Density-matrix bounds for H₂PS⁻ along its umbrella motion at P, (6e, 6o)

The model geometry is Cs, with these bond lengths in Å: P–S 2.05; each P–H 1.47. Angles: H1–P–H2 88°, H1–P–S 107°. The three bonds of P make equal angles θ with a plane through it, and are tilted rigidly, at fixed azimuths, to θ = 0°, 10°, 15°, 20°, 25°, 30° and 40°. At each point H is the Coulomb Hamiltonian of 6 electrons in the 6 natural orbitals of a ¹A′ CASSCF/cc-pVDZ solution, with 14 inner orbitals (11 a′, 3 a″) kept full. This finite model is defined by its integrals in double precision, and its lower bounds say nothing about the continuum.

Orbitals at 25° (Cs labels; main atomic weights):
1 (a′): σ(P–S, P–H); P 3p 37%, S 3p 23%, H 1s 22%
2 (a′): σ(P–S, P–H); P 3p 38%, S 3p 33%
3 (a″): σ(P–H); H 1s 59%, P 3p 39%
4 (a′): σ*(P–S, P–H); H 1s 34%, P 3p 23%, P 3s 21%
5 (a″): σ*(P–H); P 3p 48%, H 1s 40%
6 (a′): σ*(P–S); P 3p 41%, S 3p 24%, non-valence 17%

E(θ) is H's lowest singlet eigenvalue, in millihartree (mEh) from −739.450 hartree. The correlation energy will mean its depth below the restricted Hartree–Fock solution of H that is reached from Φ, the closed-shell determinant of these orbitals with most weight in that state. How do the lower bounds hold up along this path, and do MP2 or coupled cluster fall below them?

Energy bounds are rounded outwards (lower ones down, upper ones up), and MP2, CCSD and CCSD(T) energies towards E. The bounds' gaps, and the percentages that follow, come from the printed numbers.

⟨H⟩ is linear in the one- and two-electron density matrices (the moments), so its minimum under conditions that every state obeys is a lower bound, here certified in interval arithmetic. The minimizing moments are called the optimum. With annihilators a, occupations n = a†a and their total N, ⟨B†B⟩ ≥ 0 for any linear combination B of monomials aa (D), a†a† (Q) or a†a (G). For aaa (T1) or a†aa (T2), the three-electron terms cancel in ⟨B†B + BB†⟩ ≥ 0. The moments are spin-invariant, and obey the sum rules ⟨X(N − 6)⟩ = ⟨XS_z⟩ = 0 for X = 1 or a†a.

Full CI gives the trial state Ψ (¹A′), which is numerically exact, so the gaps below are the lower bounds' own slack.
θ | natural occupations | weight of Φ | correlation energy | E ≤
0° | 1.99 1.97 1.97 0.04 0.02 0.02 | 0.96 | 44.9 | 20.112
10° | 1.98 1.97 1.97 0.04 0.02 0.02 | 0.96 | 46.6 | −4.657
15° | 1.98 1.98 1.97 0.04 0.02 0.02 | 0.96 | 45.4 | −22.064
20° | 1.98 1.98 1.97 0.03 0.02 0.02 | 0.97 | 44.2 | −35.752
25° | 1.98 1.98 1.97 0.03 0.02 0.02 | 0.97 | 43.5 | −43.147
30° | 1.98 1.98 1.97 0.03 0.02 0.02 | 0.97 | 43.7 | −42.740
40° | 1.98 1.97 1.97 0.03 0.03 0.02 | 0.96 | 47.4 | −14.783

Lower bounds, with each gap as a share of the correlation energy:
θ | DQ | DQG | DQG+T1 | DQG+T1+T2
0° | −44.3 (143%) | 14.85 (12%) | 19.641 (1.0%) | 20.078 (0.076%)
10° | −72.2 (145%) | −8.33 (7.9%) | −5.129 (1.0%) | −4.688 (0.067%)
15° | −85.7 (140%) | −24.98 (6.4%) | −22.459 (0.87%) | −22.086 (0.048%)
20° | −97.0 (139%) | −38.17 (5.5%) | −36.078 (0.74%) | −35.769 (0.038%)
25° | −104.0 (140%) | −45.30 (4.9%) | −43.425 (0.64%) | −43.161 (0.032%)
30° | −105.6 (144%) | −44.86 (4.9%) | −42.988 (0.57%) | −42.753 (0.030%)
40° | −93.7 (166%) | −17.07 (4.8%) | −15.051 (0.57%) | −14.805 (0.046%)
mean seconds | 0.05 | 0.1 | 0.2 | 0.8

Next is the DQG optimum, uncertified. An eigenvalue is the least value of a condition's mean square over B with coefficients of norm 1 (– if above −10⁻⁵).
θ | DQG gap | largest difference from Ψ's occupations | T1 eigenvalue | T2 eigenvalue | gap closed by T1
0° | 5.262 | 0.0045 | −0.0052 | −0.0076 | 91%
10° | 3.673 | 0.0030 | −0.0044 | −0.0070 | 87%
15° | 2.916 | 0.0024 | −0.0035 | −0.0054 | 86%
20° | 2.418 | 0.0026 | −0.0031 | −0.0045 | 87%
25° | 2.153 | 0.0029 | −0.0031 | −0.0040 | 87%
30° | 2.12 | 0.0029 | −0.0028 | −0.0039 | 88%
40° | 2.287 | 0.0026 | −0.0024 | −0.0039 | 88%

At 0°, where the DQG gap is largest in mEh, Ψ has the leading weights |222000⟩ 0.964, |220200⟩ 0.0049, |121110⟩ 0.0046 (digits are occupations of that point's natural orbitals, in order). The DQG optimum violates T2, for example on orbitals 1 [σ(P–S, P–H)] and 4 [σ*(P–S, P–H)]. For B = a†₁↓a₄↑a₁↑ (braces are anticommutators), {B†, B} = n₁↑(1−n₁↓)n₄↑ + (1−n₁↑)n₁↓(1−n₄↑) = n₁↓ − n₁↑n₁↓ + n₁↑n₄↑ − n₁↓n₄↑ has the mean 0.0028 in Ψ, but −0.0015 in that optimum. Alone, this inequality gives E ≥ 15.04, closing 3.6% of the gap.

That optimum also violates T1, for example on orbitals 1 [σ(P–S, P–H)], 5 [σ*(P–H)] and 6 [σ*(P–S)]. For B = a₆↑a₅↑a₁↓, {B†, B} = n₁↓n₅↑n₆↑ + (1−n₁↓)(1−n₅↑)(1−n₆↑) = 1 − n₁↓ − n₅↑ − n₆↑ + n₁↓n₅↑ + n₁↓n₆↑ + n₅↑n₆↑ has the mean 0.0028 in Ψ, but −0.0020 in that optimum. Alone, this inequality gives E ≥ 15.01, closing 3.0% of the gap.

At 25°, Ψ has the leading weights |222000⟩ 0.967, |112101⟩ 0.0053, |121110⟩ 0.0045. The DQG optimum violates T1, for example on orbitals 1, 2 [σ(P–S, P–H)], 3 [σ(P–H)], 4 [σ*(P–S, P–H)], 5 [σ*(P–H)] and 6 [σ*(P–S)]. Take B₁ = a₅↑a₂↑a₁↑, B₂ = a₆↑a₃↑a₁↑ and B₃ = a₄↑a₃↑a₁↑.
rounded mean of | Ψ | DQG
{B₁†, B₁} = n₁↑n₂↑n₅↑ + (1−n₁↑)(1−n₂↑)(1−n₅↑) = 1 − n₁↑ − n₂↑ − n₅↑ + n₁↑n₂↑ + n₁↑n₅↑ + n₂↑n₅↑ | 0.0075 | 0.0072
{B₂†, B₂} = n₁↑n₃↑n₆↑ + (1−n₁↑)(1−n₃↑)(1−n₆↑) | 0.0052 | 0.0054
{B₃†, B₃} = n₁↑n₃↑n₄↑ + (1−n₁↑)(1−n₃↑)(1−n₄↑) | 0.0035 | 0.0022
{B₁†, B₂} = [n₁↑ + (1−n₁↑)]a†₂↑a†₅↑a₆↑a₃↑ = a†₂↑a†₅↑a₆↑a₃↑ | −0.0041 | −0.0047
{B₁†, B₃} = [n₁↑ + (1−n₁↑)]a†₂↑a†₅↑a₄↑a₃↑ = a†₂↑a†₅↑a₄↑a₃↑ | 0.0031 | 0.0030
{B₂†, B₃} = [n₁↑n₃↑ − (1−n₁↑)(1−n₃↑)]a†₆↑a₄↑ = −(1 − n₁↑ − n₃↑)a†₆↑a₄↑ | 0.0007 | 0.0009
For B = B₁ + B₂ − B₃, the last column gives ⟨B†B + BB†⟩ = 0.0072 + 0.0054 + 0.0022 − 2×0.0047 − 2×0.0030 − 2×0.0009 = −0.0024, against 0.0004 in Ψ. Alone, this 3×3 block gives E ≥ −45.25, closing 2.3% of the gap.

That optimum also violates T2, for example on orbitals 1, 2 [σ(P–S, P–H)], 4 [σ*(P–S, P–H)], 5 [σ*(P–H)] and 6 [σ*(P–S)]. Take B₁ = a†₅↓a₄↑a₂↑, B₂ = a†₄↓a₅↑a₂↑ and B₃ = a†₅↓a₆↑a₁↑, with {B₂†, B₃} = 0.
rounded mean of | Ψ | DQG
{B₁†, B₁} = n₂↑n₄↑(1−n₅↓) + (1−n₂↑)(1−n₄↑)n₅↓ = n₅↓ + n₂↑n₄↑ − n₂↑n₅↓ − n₄↑n₅↓ | 0.00862 | 0.00839
{B₂†, B₂} = n₂↑(1−n₄↓)n₅↑ + (1−n₂↑)n₄↓(1−n₅↑) | 0.00929 | 0.00775
{B₃†, B₃} = n₁↑(1−n₅↓)n₆↑ + (1−n₁↑)n₅↓(1−n₆↑) | 0.00694 | 0.00696
{B₁†, B₂} = −[n₂↑ + (1−n₂↑)]a†₄↑a†₄↓a₅↓a₅↑ = −a†₄↑a†₄↓a₅↓a₅↑ | −0.00471 | −0.00538
{B₁†, B₃} = [(1−n₅↓) + n₅↓]a†₂↑a†₄↑a₆↑a₁↑ = a†₂↑a†₄↑a₆↑a₁↑ | 0.00544 | 0.00630
For B = 2B₁ + B₂ − 2B₃, the last column gives ⟨B†B + BB†⟩ = 4×0.00839 + 0.00775 + 4×0.00696 − 4×0.00538 − 8×0.00630 = −0.00277, against 0.00917 in Ψ. Alone, this 3×3 block gains next to nothing.

At 40°, Ψ has the leading weights |222000⟩ 0.960, |211110⟩ 0.010, |220200⟩ 0.0079. The DQG optimum violates T2, for example on orbitals 1 [σ(P–S)], 2 [σ(P–H)], 5 [σ*(P–H)] and 6 [σ*(P–S)]. Take B₁ = a†₅↓a₆↑a₂↓ and B₂ = a†₆↓a₆↑a₁↓.
rounded mean of | Ψ | DQG
{B₁†, B₁} = n₂↓(1−n₅↓)n₆↑ + (1−n₂↓)n₅↓(1−n₆↑) = n₅↓ − n₂↓n₅↓ + n₂↓n₆↑ − n₅↓n₆↑ | 0.0136 | 0.0139
{B₂†, B₂} = n₁↓n₆↑(1−n₆↓) + (1−n₁↓)(1−n₆↑)n₆↓ | 0.0021 | 0.0011
{B₁†, B₂} = −[n₆↑ + (1−n₆↑)]a†₂↓a†₆↓a₅↓a₁↓ = −a†₂↓a†₆↓a₅↓a₁↓ | −0.0041 | −0.0053
In the last column the cross term's size exceeds the Cauchy–Schwarz limit √(0.0139×0.0011) = 0.0039. For B = B₁ + 2B₂, ⟨B†B + BB†⟩ = 0.0139 + 4×0.0011 − 4×0.0053 = −0.0029, against 0.0056 in Ψ. Alone, this 2×2 block, the better of two tried, gives E ≥ −16.99, closing 3.5% of the gap.

MP2, CCSD (iterated from the CISD amplitudes) and CCSD(T) are floating-point values for the same H, on the restricted Hartree–Fock solution that Φ relaxes to.
θ | HOMO–LUMO gap (hartree) | MP2 | CCSD | CCSD(T)
0° | 0.71 | 35.3 | 20.310 | 20.189
10° | 0.72 | 11.0 | −4.511 | −4.601
15° | 0.75 | −6.7 | −21.959 | −22.023
20° | 0.78 | −20.8 | −35.678 | −35.722
25° | 0.82 | −28.4 | −43.094 | −43.125
30° | 0.84 | −27.9 | −42.699 | −42.723
40° | 0.81 | 1.3 | −14.735 | −14.762
All the values shown lie above the upper bounds, and so above E.

One point's lower bound and another's upper bound enclose E(0°) − E(25°), which the trial energies put at 63.259.
conditions | at least | at most | width over that
DQG | 14.85 − (−43.147) = 57.997 | 20.112 − (−45.30) = 65.412 | 12%
DQG+T1 | 19.641 − (−43.147) = 62.788 | 20.112 − (−43.425) = 63.537 | 1.2%
DQG+T1+T2 | 20.078 − (−43.147) = 63.225 | 20.112 − (−43.161) = 63.273 | 0.076%
DQG+T1 proves that 25° is the lowest of these points in this orbital space, whereas DQG cannot rule out 30°.